Eight spin-½ electrons on Haldane's sphere at 2l = 6 with softened Coulomb repulsion, total spin 0

N = 8 spin-½ electrons share the 7 orbitals of one Landau level on a sphere, a finite shell with l = 3. That is one flux quantum below the value 2l = N − 1 of the ferromagnetic ν = 1 state. With n_m the number of pairs of angular momentum 2l − m (spin triplets for odd m, singlets otherwise), and Haldane's pseudopotentials V_m as coefficients,
H = 0.2968 n₀ + 0.2719 n₁ + 0.2546 n₂ + 0.2425 n₃ + 0.2344 n₄ + 0.2293 n₅ + 0.2269 n₆.
These are the rounded values for 1/√(r² + 9) (in units of e²/εℓ) in the n = 0 Landau level, with r the chord in magnetic lengths ℓ and radius √3. There is no neutralizing background. Bound the lowest energy E with total spin S = 0.

After allowing for any numerical error, bounds are rounded outwards (lower ones down, upper ones up), and the certificate's constant down. Gaps come from the printed numbers.

The 7 numbers n_m ≥ 0 sum to 28, of which S(S + 1)/2 + 3N(N − 2)/8 = 18 are triplets. Spread evenly over the pair states they give 7.30422, the mean energy of all 490 states with S = S_z = 0. The best S = 0 vector in 119 occupation states (30 ms) gives E ≤ 7.20232. Gaps to the upper bound are given as shares of the 0.10190 gained below that mean.

Minimizing ⟨H⟩ over mean n_m, under conditions that every state obeys, bounds E from below. The rank-k density multipole has the square G_k = 8 + 2 Σ R_k(m) n_m ≥ 0, where the 6j symbol in R_k(m) = 7(−1)^m{3 3 6−m; 3 3 k} makes it a polynomial in x = (6 − m)(7 − m)/24 − 1: R₁ = x, R₂ = (24 x² + x − 8)/15. The spin density gives G′_k = 24 + 2 (Σ_triplet − 3 Σ_singlet) R_k n_m ≥ 0. The six holes form h_m = n_m − (1/7) w_m ≥ 0 pairs in a channel of w_m states, so n₀ ≥ 13/7, n₁ ≥ 33/7, n₂ ≥ 9/7 and so on.
With G₁ alone, the minimum 7.17233 has n₁ = 80/9, n₂ = 10 and n₃ = 82/9, where R₁ ≈ 0.250, −0.167, −0.500 and G₁ = 0.
With G₁ and G₂ alone, the minimum 7.19750 has n₁ = 195/14, n₂ = 7.5, n₅ = 57/14 and n₆ = 2.5, where R₂ ≈ −0.417, −0.500, 0.750, 1.000 and G₁ = G₂ = 0.
With G₁, …, G₃ alone, the minimum 7.19974 has n₀ = 8/11, n₁ = 44/3, n₂ = 54/77, n₃ = 10/3 and n₄ = 60/7, where R₃ ≈ 0.167, −0.500, 0.167, 0.500, 0.167 and G₁ = G₂ = G₃ = 0.
With G₁, …, G₄ alone, the minimum 7.19976 has n₀ = 86/77, n₁ = 13, n₂ = 27/11, n₃ = 5, n₄ = 5 and n₆ = 10/7, where R₄ ≈ 0.045, −0.258, 0.490, −0.167, −0.500, 1.000 and G₁ = G₂ = G₃ = G₄ = 0.
Each row gives the bound, and the multipole that its minimum violates most (relative to its constant term), both from unrounded n_m.
conditions | E ≥ | gap | worst multipole | time
G_k, k ≤ 1 | 7.17233 | 29% | G₂ = −12 | <1 ms
G_k, k ≤ 2 | 7.19750 | 4.7% | G₃ = −13 | <1 ms
G_k, k ≤ 3 | 7.19974 | 2.5% | G₄ = −8.5 | <1 ms
G_k, k ≤ 4 | 7.19976 | 2.5% | G′₂ = −2.0 | <1 ms
all G_k, G′_k | 7.19976 | 2.5% | all ≥ 0 | 2 ms
+ holes | 7.20006 | 2.2% | all ≥ 0 | 3 ms
Onsager's choice, subtracting the potential's own multipole expansion, gives 7.19889 (gap 3.4%).

A rounded certificate for the full linear program subtracts
0.02027 G₁ + 0.002 G₂ + 0.00003 G′₄ + 0.00128 h₀ + 0.00017 h₆
from H, leaving the constant −0.1764786 and pair energies ≥ 0.2634448. So E ≥ 28·0.2634448 − 0.1764786 ≥ 7.19997. The best trial state's excess of 0.00235 over that sits, by unrounded values, in G₂ (77%), G′₄ (13%) and h₆ (4%), with the other 6% in smaller terms. The unrounded certificate, which isn't printed, proves the stronger 7.20006.

For cubic O, O†O + OO† has no three-body part, so it constrains the n_m too. Its positivity for O = a†a†a† (T1: 13 blocks up to 2×2, 20 ms) gives 7.20125 (gap 1.1%). Adding O = a†a†a (T2: 19 blocks up to 7×7, 80 ms) gives 7.20201 (gap 0.30%). In all, 7.20201 ≤ E ≤ 7.20232, with the lower bound from the run with T2, whose own certificate isn't printed.

The mean n_m at each optimum, and the structure factor from all the unrounded n_m (uncertified):
m | x | spread evenly | linear program | + T1, T2 | best trial
0 | 0.75 | 4.64 | 1.86 | 1.94 | 1.90
1 | 0.25 | 9.43 | 9.81 | 10.79 | 10.95
2 | −0.17 | 3.21 | 7.00 | 4.07 | 4.08
3 | −0.50 | 6.00 | 4.13 | 5.53 | 5.22
4 | −0.75 | 1.79 | 1.00 | 3.29 | 3.30
5 | −0.92 | 2.57 | 4.05 | 1.68 | 1.82
6 | −1.00 | 0.36 | 0.14 | 0.70 | 0.72
G_k/8 for k = 1, …, 6, linear program: 0, 0, 0.16, 1.15, 1.09, 0.27.
+ T1, T2: 0.00, 0.09, 0.35, 0.43, 0.66, 1.00.
Best trial: 0.00, 0.11, 0.26, 0.44, 0.70, 0.99.

The same conditions, spin by spin:
S | E ≥ | E ≤
0 | 7.20201 | 7.20232
1 | 7.20161 | 7.20547
2 | 7.20121 | 7.20871
3 | 7.20245 | 7.22273
The ground state must have S = 0, 1 or 2. A Zeeman term −B S_z forces S = 3 when B > 0.02152, and can't when 0 ≤ B < 0.00004.